Temple and Lehmann bounds for a string-breaking potential for strangeonium in the s wave

In the continuum in three dimensions, H = −2∇² + V(r), in GeV and GeV⁻¹, for two quarks of mass 0.5, with V(r) = −0.5/r + 4(1 − e^(−0.05r)). Bound the lowest level E with ℓ = 0, using N-term polynomials in r times r e^(−0.4r) or in r² times r e^(−0.06r²) as reduced radial functions. Errors are relative to the binding energy below V(∞) = 4.

Bounds are rounded outwards (lower ones down, upper ones up), and Temple's parameter ρ is rounded down. Errors and the gap come from the printed numbers.

Temple's bound, E ≥ ⟨H⟩ − σ²/(ρ − ⟨H⟩) with σ² = ⟨H²⟩ − ⟨H⟩², follows from (H − E)(H − ρ) ≥ 0. It needs a ρ above ⟨H⟩ and no higher than the rest of this sector's spectrum. Interval arithmetic shows V ≥ 1.7345 − 0.00755712/sinh²(0.16r) − 1.79372032 sech²(0.16r). That Pöschl–Teller potential, a constant plus 2[α²s(s − 1)/sinh²(αr) − α²b(b + 1) sech²(αr)] with α = 0.16, s = 0.82 and b = 5.44, adds 2[−α²(b − s − 2n)²] to that constant for n nodes. It therefore has its second level at 1.7345 + 2[−(0.16·2.62)²] ≈ 1.3830, so take ρ = 1.38. For reference, node counting gives 0.74586658 < E < 0.74586659. The tables give the N-term Ritz upper bound, that state's variance and Temple bound, and Lehmann's lower bound. Brackets give errors from the middle of the node count's interval.

For u = r e^(−0.4r), Hu/u = 1.1/r + 3.68 − 4e^(−0.05r). ⟨1/r⟩ = 2/5 = 0.4 and ⟨e^(−0.05r)⟩ = 4096/4913 ≈ 0.8337065, so ⟨H⟩ ≈ 0.785174. The square is 1.21/r² + 8.096/r + 13.5424 − 8.8e^(−0.05r)/r − 29.44e^(−0.05r) + 16e^(−0.1r), so ⟨H²⟩ ≈ 0.387200 + 3.238400 + 13.542400 − 3.118062 − 24.544319 + 11.237311 ≈ 0.742930 and σ² ≈ 0.126432. Temple subtracts 0.126432/0.594826 ≈ 0.2126.
With u normalized and ru added, the matrices of 1, H and H² are S ≈ [[1, 3.75], [3.75, 18.75]], H ≈ [[0.785174, 3.13003], [3.13003, 19.7369]] and G ≈ [[0.74293, 2.48756], [2.48756, 24.7129]]. From the unrounded entries, Ritz's equation is λ² − 2.34319λ + 1.21596 ≈ 0. Lehmann's bound, the best Temple bound in the span, is the root below ρ of det(G − ρH − λ(H − ρS)), here λ² − 7.34772λ + 4.70238 ≈ 0.
N | Ritz | its σ² | its Temple bound | Lehmann
1 | 0.786 (1.2%) | 0.126 | 0.57 (5.4%) | 0.57 (5.4%)
2 | 0.776 (0.93%) | 0.204 | 0.43 (9.7%) | 0.708 (1.2%)
3 | 0.759 (0.40%) | 0.0522 | 0.674 (2.2%) | 0.7409 (0.15%)
4 | 0.74732 (0.045%) | 0.00284 | 0.7428 (0.094%) | 0.7443 (0.048%)
6 | 0.74614 (0.0084%) | 0.00479 | 0.7385 (0.23%) | 0.74491 (0.029%)
8 | 0.7458827 (0.00050%) | 0.0000729 | 0.745767 (0.0031%) | 0.745820 (0.0014%)
At N = 8 (50 ms), the Ritz state's innermost 1% of probability carries 41% of σ², and its outermost 1% carries 38%. The node count's ρ = 1.435 would take Lehmann's bound to 0.7458570 (0.00029%).

For u = r e^(−0.06r²), Hu/u = −0.5/r + 4.72 − 0.0288r² − 4e^(−0.05r). ⟨1/r⟩ = 0.4√3/√π ≈ 0.390882010, ⟨r²⟩ = 25/2 = 12.5 and ⟨e^(−0.05r)⟩ ≈ 0.851690912, so ⟨H⟩ ≈ 0.7577953. The square is 0.25/r² − 4.72/r + 22.2784 + 0.0288r − 0.271872r² + 0.00082944r⁴ + 4e^(−0.05r)/r − 37.76e^(−0.05r) + 0.2304r²e^(−0.05r) + 16e^(−0.1r), so ⟨H²⟩ ≈ 0.060000 − 1.844963 + 22.278400 + 0.093812 − 3.398400 + 0.216000 + 1.378827 − 32.159849 + 2.323504 + 11.659176 ≈ 0.606507 and σ² ≈ 0.032253. Temple subtracts 0.032253/0.62220 ≈ 0.05184.
Adding r²u gives S ≈ [[1, 12.5], [12.5, 260.417]], H ≈ [[0.757795, 9.53271], [9.53271, 278.566]] and G ≈ [[0.606507, 7.61498], [7.61498, 345.161]]. From the unrounded entries, Ritz's equation is λ² − 2.28087λ + 1.15414 ≈ 0. Lehmann's is λ² − 2.75820λ + 1.44971 ≈ 0.
N | Ritz | its σ² | its Temple bound | Lehmann
1 | 0.7578 (0.37%) | 0.0323 | 0.705 (1.3%) | 0.705 (1.3%)
2 | 0.7578 (0.37%) | 0.0324 | 0.705 (1.3%) | 0.706 (1.2%)
3 | 0.7491 (0.099%) | 0.0205 | 0.716 (0.92%) | 0.724 (0.67%)
4 | 0.7484 (0.078%) | 0.0188 | 0.718 (0.86%) | 0.724 (0.67%)
6 | 0.7470 (0.035%) | 0.0147 | 0.723 (0.70%) | 0.728 (0.55%)
8 | 0.74655 (0.021%) | 0.0126 | 0.726 (0.61%) | 0.730 (0.49%)
At N = 8 (1.5 s), the Ritz state's innermost 1% of probability carries 80% of σ², and its outermost 1% carries 2%.

With ρ = 1.38, the tables give at best 0.745820 ≤ E ≤ 0.7458827, a gap of 0.0019%.